Ground-state bootstrap of a triangle of double wells

On the whole of ℝ³, with ħ = 1, H = ½(p_x² + p_y² + p_z²) + V and
  V = −(x² + y² + z²) + (x⁴ + y⁴ + z⁴) + 0.25[(x² − y²)² + (x² − z²)² + (y² − z²)²].
Bound the ground energy E₀ on both sides.

Bounds, including derived ones, are rounded outwards (lower ones down, upper ones up). Widths and growth factors come from the printed numbers, and keep two significant digits.

Expanded, V = 1.5x⁴ − 0.5x²y² − 0.5x²z² + 1.5y⁴ − 0.5y²z² + 1.5z⁴ − x² − y² − z². The ground state is invariant under z → −z, y → −y, x → −x, (y, z) → (z, y) and (x, y) → (y, x). The partial derivatives of V are
  V_x = 6x³ − xy² − xz² − 2x
  V_y = −x²y + 6y³ − yz² − 2y
  V_z = −x²z − y²z + 6z³ − 2z
Stationarity, ⟨[H, O]⟩ = 0, gives
  O = xp_x: ⟨p_x²⟩ = 6⟨x⁴⟩ − ⟨x²y²⟩ − ⟨x²z²⟩ − 2⟨x²⟩
So E₀ = ⟨ε⟩, with ε = 4.5x⁴ − 1.5x²y² − 1.5x²z² + 4.5y⁴ − 1.5y²z² + 4.5z⁴ − 2x² − 2y² − 2z².

Every state has ⟨O†O⟩ ≥ 0, and the ground state also has ⟨O†[H, O]⟩ ≥ 0, as O cannot lower its energy. For O = ∂_x + W, with a polynomial W, these are ⟨P⟩ ≥ 0 and ⟨N⟩ ≥ 0, where
  P = xV_x + W² − W_x, N = ½V_xx − 2WV_x + 0.5|∇W|², and likewise in the other variables.

From below:
  O = ∂_x + 0.8x: P₁ = 6x⁴ − x²y² − x²z² − 1.36x² − 0.8
  O = ∂_y + 0.8y: P₂ = −x²y² + 6y⁴ − y²z² − 1.36y² − 0.8
  O = ∂_z + 0.8z: P₃ = −x²z² − y²z² + 6z⁴ − 1.36z² − 0.8
  ε − 0.5P₁ − 0.5P₂ − 0.5P₃ = 1.5x⁴ − 0.5x²y² − 0.5x²z² + 1.5y⁴ − 0.5y²z² + 1.5z⁴ − 1.32x² − 1.32y² − 1.32z² + 1.2
This equals −0.16 + vᵀGv, where the positive pivots of G's Gaussian elimination show that it is a sum of squares:
  v = (z², y², x², 1), G = [1.5, −0.25, −0.25, −0.66; −0.25, 1.5, −0.25, −0.66; −0.25, −0.25, 1.5, −0.66; −0.66, −0.66, −0.66, 1.36], pivots ≈ 1.5, 1.5, 1.4, 0.053
Hence E₀ ≥ −0.16.

From above:
  O = ∂_x + 3.7x: N₄ = −44.4x⁴ + 7.4x²y² + 7.4x²z² + 23.8x² − 0.5y² − 0.5z² + 5.845
  O = ∂_y + 3.7y: N₅ = 7.4x²y² − 44.4y⁴ + 7.4y²z² − 0.5x² + 23.8y² − 0.5z² + 5.845
  O = ∂_z + 3.7z: N₆ = 7.4x²z² + 7.4y²z² − 44.4z⁴ − 0.5x² − 0.5y² + 23.8z² + 5.845
  −ε − 0.11N₄ − 0.11N₅ − 0.11N₆ = 0.384x⁴ − 0.128x²y² − 0.128x²z² + 0.384y⁴ − 0.128y²z² + 0.384z⁴ − 0.508x² − 0.508y² − 0.508z² − 1.92885
This equals −2.74 + vᵀGv:
  v = (z², y², x², 1), G = [0.384, −0.064, −0.064, −0.254; −0.064, 0.384, −0.064, −0.254; −0.064, −0.064, 0.384, −0.254; −0.254, −0.254, −0.254, 0.81115], pivots ≈ 0.38, 0.37, 0.36, 0.055
Hence E₀ ≤ 2.74.

Give weight 1 to x, y and z and weight 2 to each momentum. Both conditions, for all O up to a total weight, and stationarity, for products of two such O, form a semidefinite program in the moments. Its least and greatest ⟨H⟩ bound E₀, and its duals are checked exactly. The width between the bounds is relative to the zero-point energy, E₀ − min V ≈ 2.05.

constraints | free moments | lower | upper | width | seconds
⟨V⟩ with position moments only | 3 | −0.7501 | none | — | 0.01
weight 2, without ⟨O†[H, O]⟩ ≥ 0 | 3 | −0.11 | none | — | 0.03
weight 2 (13 operators) | 3 | −0.11 | 2.69 | 1.4 | 0.04
weight 3 (32 operators) | 7 | 1.271 | 1.62 | 0.17 | 0.1
weight 4 (71 operators) | 13 | 1.30081 | 1.315 | 0.0069 | 0.2
weight 5 (140 operators) | 22 | 1.3011171 | 1.301196 | 3.8×10⁻⁵ | 0.6
weight 6 (259 operators) | 36 | 1.30112611 | 1.30112680 | 3.4×10⁻⁷ | 2
weight 7 (448 operators) | 56 | 1.30112619 | 1.30112621 | 9.8×10⁻⁹ | 6

Trial states give E₀ ≤ 1.3042 (Hartree product) and E₀ ≤ 1.30112658 (24 oscillator states a variable). The bootstrap's upper bound passes the first at weight 5.

With constraints left out at weight 5, each bound's distance from the opposite end of the best interval, [1.30112619, 1.30112621], grows by the factor in brackets:

restriction | lower | upper
momenta appear in no product | 1.259 (×4600) | 2.17 (×12000)
no product of two momenta | 1.30074 (×42) | 1.3046 (×50)
no O above weight 2 mixes variables | 1.2976 (×390) | 1.322 (×300)
⟨O†[H, O]⟩ ≥ 0 only to weight 4, stationarity kept | 1.30081 (×35) | 1.315 (×200)
⟨O†O⟩ only to weight 4 | 1.301097 (×3.2) | 1.3047 (×51)

The same constraints bound other means. The further columns are uncertified.

mean of | certified at weight 5 | a loose optimum at weight 2, without ⟨O†[H, O]⟩ ≥ 0 | Hartree product state
x² | [0.33786, 0.33791] | 0.6486 | 0.34
x²y² | [0.11832, 0.11841] | 0.42 | 0.11
x⁴ | [0.28598, 0.28603] | 0.4207 | 0.28
p_x² | [0.80352, 0.80357] | 0.39 | 0.80

The loose optimum has ⟨x⁴⟩/⟨x²⟩² = 1.00, as if |x| took a single value, while the true ratio is in [2.504, 2.506]. O = x − 0.12x³ + 0.03xy² + 0.03xz² has zero mean, ⟨O[H, O]⟩ ≤ 0.4155 and ⟨O²⟩ ≥ 0.2873, so E₁ − E₀ ≤ 1.447 (diagonalization gives 1.443). The harmonic approximation min V + ½Σω, with min V ≈ −0.75 and ω ≈ 2, 2.65, 2.65, gives 2.9, which is provably too high.